Temple and Schur bounds for V₅ as a ring of 5 with second-neighbour bonds

Sites 1, 2 are V⁴⁺ (s = 1/2); sites 3, 4, 5 are V³⁺ (s = 1). H = Σ J Sᵢ·Sⱼ over 10 bonds (model values, cm⁻¹):
J = 60 on 1–2
J = 30 on 3–4, 3–5, 4–5
J = 20 on 1–3, 1–5, 2–3, 2–5
J = 18 on 2–4
J = 16 on 1–4
Bound E(S), the lowest energy of total spin S, and find the ground state's spin.

Bounds are rounded outwards (lower ones down, upper ones up), and the terms of Schur's sum are rounded up. Errors and differences come from the printed numbers.

With S(…) summing spins, H is H₀ = 60 S₁·S₂ + 30 S₃·S₅ + 30 S(3,5)·S₄ + 20 S(1,2)·S(3,4,5) plus V = −4 S₁·S₄ − 2 S₂·S₄. If S(1,2), S(3,5) and S(3,4,5) have spins a, b and c, H₀ has Kambe's levels ε = 20 a(a+1) + 5 c(c+1) + 10 S(S+1) − 135. Piece by piece,
  −4 S₁·S₄ ≥ −4×(1/2)×1 = −2
  −2 S₂·S₄ ≥ −2×(1/2)×1 = −1
So V ≥ −2 − 1 = −3.

By Weyl, a sector's nth level is at least its nth ε − 3; ρ is this bound for n = 2. Its first Kambe state has ⟨H⟩ = η ≥ E, where each bond of V adds J × projection factors × the dot product of the groups it joins. V's squared elements w to other states follow from 6j symbols, and only nonzero ones are listed. Temple gives E ≥ η − Σw/(ρ − η) if η < ρ. The Schur complement gives E ≥ L if L < ρ and Σ w/(ε − 3 − L) ≤ η − L.

S = 0, 4 multiplets: (a, b, c) = (0, 1, 0) at ε = −135, (1, 0, 1) at −85, (1, 1, 1) at −85, (1, 2, 1) at −85.
  η = −135 + 0 + 0 = −135, and ρ = −88.
  To (1, 1, 1) at −85: w = (−4 + 2)²×1/2 = 2
  Temple: E ≥ −135 − 2/47 ≥ −135.0426.
  Schur: L = −135.0426 works, as 2/47.0426 ≤ 0.04252 ≤ 0.0426.

S = 1, 9 multiplets: (a, b, c) = (0, 0, 1) at ε = −105, (0, 1, 1) at −105, (0, 2, 1) at −105, (1, 1, 0) at −75, …
  η = −105 + 0 + 0 = −105. The lowest ε is degenerate, so Weyl's E ≥ −108 stands.

Diagonalization certifies −135.03771 ≤ E(0) ≤ −135.03770. Errors from that upper end, relative to η − E ≈ −135 + 135.0377 = 0.0377, with Schur and Ritz keeping the lowest Kambe states exactly:
  Weyl: ≥ −138 (7858%)
  Temple: ≥ −135.0426 (13%)
  1 state: ≥ −135.0426 (13%), ≤ −135 (100%)
Second-order perturbation theory, −135 − 2/50 ≈ −135.0400, is too low by 6.1% of η − E.

For other spins Weyl gives E(2) ≥ −48 from (0, 1, 2), E(3) ≥ 42 from (0, 2, 3), E(4) ≥ 162 from (1, 2, 3). So S = 0 is lowest, by between −108 + 135.0377 = 27.0377 and −105 + 135.03771 = 30.03771 cm⁻¹.